The transverse-field Ising model on a polyhedron of 7 triangles and 3 pentagons, at Γ = 3

With Pauli matrices on 10 sites, H = C − Γ Σ Xᵢ and C = Σ J ZᵢZⱼ over 18 bonds:
J = 2 on 3–5, 3–7, 5–7
J = 1 on 2–3, 2–5, 3–8, 5–6, 6–7, 7–8
J = −1 on 1–2, 1–9, 1–10, 3–4, 4–5, 4–7, 6–10, 8–9, 9–10
Bound the lowest energy E₀.

Bounds are rounded outwards (lower ones down, upper ones up), and the values g(b) are rounded down before they are summed. Errors come from the printed bounds.

C is least, −11, in 6 configurations, such as {3,4,5} down, which frustrates 3–5, 4–7, 6–7, 7–8. So −11 − 10×3 = −41 ≤ E₀ ≤ −30, the energy with every X = 1. Give each site half of its bonds' energy, of size at most ½Σ|J|. Xᵢ anticommutes with that, so E₀ ≥ −7×√(3² + 1.5²) − 3×√(3² + 3.5²) ≥ −37.309. That ignores frustration. Sharing out only 0.8C, and bounding the rest by C's minimum, E₀ ≥ −0.2×11 − 7×√(3² + 1.2²) − 3×√(3² + 2.8²) ≥ −37.129.

No off-diagonal element is positive, so E₀ ≥ min Hψ/ψ over configurations, for any ψ > 0 (Barta). Take ψ = r^(C/2) with r = 0.88. If flipping site i raises C by 2bᵢ, then Hψ/ψ = Σ g(bᵢ) with g(b) = −b/2 − 3×0.88ᵇ, which is at least −4.727 at b = 7, −4.084 at 5, −3.545 at 3, −3.14 at 1, −2.91 at −1, −2.903 at −3, −3.185 at −5, −3.841 at −7. The worst configuration at each value of C:
C | configurations | down spins of the worst | Hψ/ψ
−11 | 6 | {3,4,5} | 6g(3) + 4g(1) ≥ −33.83
−9 | 26 | {3,4,5,7} | 7g(3) + 3g(−1) ≥ −33.545
−7 | 60 | {3,4,6} | g(7) + 2g(3) + 4g(1) + 3g(−1) ≥ −33.107
−5 | 120 | {3,4} | g(7) + 3g(3) + 2g(1) + 2g(−1) + 2g(−3) ≥ −33.268
−3 | 184 | {3,5,7} | 6g(3) + 4g(−3) ≥ −32.882
−1 | 186 | {1,3,4,6} | g(7) + 3g(1) + 5g(−1) + g(−3) ≥ −31.6
1 | 150 | {1,4,7} | g(7) + 4g(1) + g(−1) + 4g(−3) ≥ −31.809
3 | 112 | {} | 4g(3) + 3g(−1) + 3g(−5) ≥ −32.465
5 | 54 | {1,2,3,5,7} | 2g(3) + 2g(1) + 2g(−1) + 2g(−3) + 2g(−5) ≥ −31.366
7 | 30 | {2,4} | 2g(3) + 2g(1) + 2g(−1) + g(−3) + 2g(−5) + g(−7) ≥ −32.304
9 | 40 | {4} | 3g(3) + 3g(−1) + g(−3) + 3g(−7) ≥ −33.791
11 | 24 | {1,2,3,5,6,7} | g(3) + g(1) + 3g(−1) + 2g(−3) + 2g(−5) + g(−7) ≥ −31.432
13 | 12 | {1,4,6} | 2g(1) + 2g(−1) + 3g(−3) + 2g(−5) + g(−7) ≥ −31.02
15 | 14 | {2,3,5,6,7,8} | 3g(1) + 4g(−3) + 3g(−7) ≥ −32.555
17 | 6 | {1,2,3,5,6,7,8} | 4g(−1) + 3g(−3) + 3g(−7) ≥ −31.872
So Barta's bound is E₀ ≥ −33.83.

The eigenvector certifies −31.77035 ≤ E₀ ≤ −31.77034. It has mean X ≈ 0.95, and weight ≈ 0.030 on the 6 minima of C. Optimized Barta and Rayleigh bounds, with sizes counted after symmetry, and errors from that upper end relative to the 1.77034 that it gains below −30:
  log ψ ∝ C (1 parameter): −33.818 (116%) and −31.731 (2.2%)
  a weight per bond (5 parameters): −32.656 (50%) and −31.750 (1.1%)
  + ZᵢZⱼ at distance 2 (10 parameters): −31.973 (11%) and −31.76958 (0.043%)
  + all ZᵢZⱼ (12 parameters): −31.951 (10%) and −31.76971 (0.036%)
  + any function of each bᵢ (20 parameters): −31.799 (1.6%) and −31.77031 (<0.01%)
Minimizing ⟨H⟩ subject only to ⟨O†O⟩ ≥ 0 needs no enumeration. It gives −31.842 (4.0%; 40 moments) with O spanned by 1 and single Paulis, −31.842 (4.0%; 91 moments) with bond ZZ too and −31.7717 (0.077%; 567 moments, 0.6 s) with all bond strings.

The two simple lower bounds at other fields, each retuned, with wC shared out among the sites and the rest bounded by C's minimum:
Γ | w | anticommutation ≥ | r | Barta ≥ | E₀ ≤
0.25 | 0.05 | −13.20 | 0.632 | −12.02 | −11.26
1 | 0.25 | −19.72 | 0.772 | −16.85 | −14.48
10 | 1 | −102.57 | 0.955 | −101.46 | −100.61